Critical couplings of the tail 1/r⁴ with interior 2/r − 1, from Birman–Schwinger traces

In the continuum in three dimensions, H = −∇² − g v(r) (ħ = 1, mass ½), with v(r) = 2/r − 1 for r < 1 and v(r) = 1/r⁴ beyond. Bound states with ℓ = 0 appear at couplings g₁ < g₂ < …. Bound the first two from the sums Tₙ = Σⱼ gⱼ⁻ⁿ, then repeat for ℓ = 1 and for ℓ = 2.

Bounds are rounded outwards (lower ones down, upper ones up). Percentages come from the printed numbers.

At zero energy and r < 1 the radial function is f, with f″ + 2f′/r = −g v f and f(0) = 1, and for r > 1 the decaying radial function is h/r, with h″ = −g v h and h(∞) = 1. They match when the Jost function D(g) = f h + (f′h − f h′), at r = 1, vanishes. In f = Σ(−g)ⁿfₙ and h = Σ(−g)ⁿhₙ, each order multiplies by v and then turns r^p into r^(p+2)/((p + 2)(p + 3)) inside, and r^(−p) into r^(2−p)/((p − 2)(p − 1)) outside. With D = Σ(−g)ⁿdₙ:

f₁ = r − r²/6 and h₁ = 1/(6r²), so at r = 1, f₁ = 5/6, f₁′ = 2/3, h₁′ = −1/3
d₁ = 3/2 + 1/2 = 2
f₂ = r²/3 − r³/9 + r⁴/120 and h₂ = 1/(120r⁴), so at r = 1, f₂ = 83/360, f₂′ = 11/30, h₂′ = −1/30
d₂ = 43/72 + 19/36 + 1/24 = 7/6 ≈ 1.166667
f₃ = r³/18 − r⁴/36 + 23r⁵/5400 − r⁶/5040 and h₃ = 1/(5040r⁶), so at r = 1, f₃ = 2407/75600, f₃′ = 143/1890, h₃′ = −1/840
d₃ = 43/400 + 127/720 + 29/720 + 1/720 = 293/900 ≈ 0.3255556
d₄ = 8489/158760, d₅ = 16567/2857680, d₆ ≈ 0.0004464186

Decimals are shown rounded, and later steps use unrounded values. D is the determinant Π(1 − g/gⱼ) of a positive kernel, so T₁ = d₁, T₂ = d₁T₁ − 2d₂, and so on by Newton's identities:

T₂ = 4 − 7/3 = 5/3 ≈ 1.666667
T₃ = 10/3 − 7/3 + 293/300 = 593/300 ≈ 1.976667
T₄ = 593/150 − 35/18 + 293/450 − 8489/39690 = 242716/99225 ≈ 2.446117
T₅ ≈ 3.050762, T₆ ≈ 3.811033

Positivity means Tₙ^(−1/n) < g₁ < Tₙ₋₁/Tₙ. By Bonferroni's inequalities, the first zero of D cut off at order n is a lower bound for odd n and an upper one for even n. A validated node count gives 0.80014540 < g₁ < 0.80014541, and brackets give each printed bound's relative error, from the middle of that interval.

n | Tₙ^(−1/n) | Tₙ₋₁/Tₙ | zero at order n
1 | 0.500 (38%) | none | 0.500 (38%)
2 | 0.774 (3.3%) | 1.200 (50%) | none
3 | 0.7968 (0.42%) | 0.844 (5.5%) | 0.773 (3.4%)
4 | 0.79961 (0.067%) | 0.8081 (0.99%) | 0.8030 (0.36%)
5 | 0.800052 (0.012%) | 0.8019 (0.22%) | 0.79997 (0.022%)
6 | 0.800128 (0.0022%) | 0.80051 (0.046%) | 0.8001533 (0.00099%)

Four traces also define a 2×2 Ritz problem, (T₁ − gT₂)(T₃ − gT₄) = (T₂ − gT₃)², or g² − 9.418088g + 6.929248 = 0. Its roots G₁ ≈ 0.80445 and G₂ ≈ 8.6136 give g₁ ≤ 0.8045, 1.8 times closer than T₃/T₄, and g₂ ≤ 8.62. Taking G₂⁻⁴ ≈ 0.000182 out of T₄ raises that trace's bound from 0.799614 to g₁ ≥ 0.799629, which removes 2.8% of its error. Taking G₁⁻² ≈ 1.54526 out of T₂ gives g₂ ≥ 2.86, which is 20% below the node count's g₂ ≈ 3.5620.

For ℓ = 1, the divisors are (p + 2)(p + 5) and (p − 2)(p + 1), and D = f h + (f′h − f h′)/3:
f₁ = r/2 − r²/10 and h₁ = 1/(10r²), so at r = 1, f₁ = 2/5, f₁′ = 3/10, h₁′ = −1/5
d₁ = 1/2 + 1/6 = 2/3 ≈ 0.6666667
f₂ = r²/10 − 7r³/180 + r⁴/280 and h₂ = 1/(280r⁴), so at r = 1, f₂ = 163/2520, f₂′ = 41/420, h₂′ = −1/70
d₂ = 7/72 + 23/300 + 1/120 = 41/225 ≈ 0.1822222
f₃ = r³/90 − 2r⁴/315 + 29r⁵/25200 − r⁶/15120 and h₃ = 1/(15120r⁶), so at r = 1, f₃ = 221/37800, f₃′ = 67/5040, h₃′ = −1/2520
d₃ = 37/3600 + 1061/75600 + 31/8400 + 1/5040 = 533/18900 ≈ 0.02820106
d₄ = 323/113400
T₂ = 4/9 − 82/225 = 2/25 = 0.08
T₃ = 4/75 − 82/675 + 533/6300 = 311/18900 ≈ 0.01645503
T₄ = 311/28350 − 82/5625 + 533/28350 − 323/28350 = 2693/708750 ≈ 0.003799647
Then g² − 36.64318g + 137.6350 = 0, so 4.028 ≤ g₁ ≤ 4.25 and, from T₃, 6.63 ≤ g₂ ≤ 32.4.

For ℓ = 2, the divisors are (p + 2)(p + 7) and (p − 2)(p + 3), and D = f h + (f′h − f h′)/5:
f₁ = r/3 − r²/14 and h₁ = 1/(14r²), so at r = 1, f₁ = 11/42, f₁′ = 4/21, h₁′ = −1/7
d₁ = 3/10 + 1/10 = 2/5 = 0.4
f₂ = r²/21 − 5r³/252 + r⁴/504 and h₂ = 1/(504r⁴), so at r = 1, f₂ = 5/168, f₂′ = 11/252, h₂′ = −1/126
d₂ = 97/2520 + 17/588 + 1/280 = 313/4410 ≈ 0.07097506
f₃ = r³/252 − 11r⁴/4536 + r⁵/2100 − r⁶/33264 and h₃ = 1/(33264r⁶), so at r = 1, f₃ = 709/356400, f₃′ = 157/35640, h₃′ = −1/5544
d₃ = 31/10800 + 127/35280 + 107/105840 + 1/15120 = 1997/264600 ≈ 0.007547241
d₄ = 35809/65488500
T₂ = 4/25 − 313/2205 = 199/11025 ≈ 0.01804989
T₃ = 398/55125 − 313/11025 + 1997/88200 = 649/441000 ≈ 0.001471655
T₄ = 649/1102500 − 62287/48620250 + 1997/661500 − 35809/16372125 ≈ 0.0001392737
Then g² − 83.72842g + 755.1282 = 0, so 9.20 ≤ g₁ ≤ 10.29 and, from T₃, 12.1 ≤ g₂ ≤ 73.5.

In these two cases node counts give g₁ ≈ 4.0702 and 9.4625, and g₂ ≈ 9.2362 and 17.102, so g₂/g₁ goes from 4.45 to 2.27 and 1.81. Bargmann's 1/T₁ now falls short of g₁ by 63% and 74%, and T₂^(−1/2) by 13% and 21%. Since 8.62 < 9.20, the second ℓ = 0 level binds before the first ℓ = 2 level.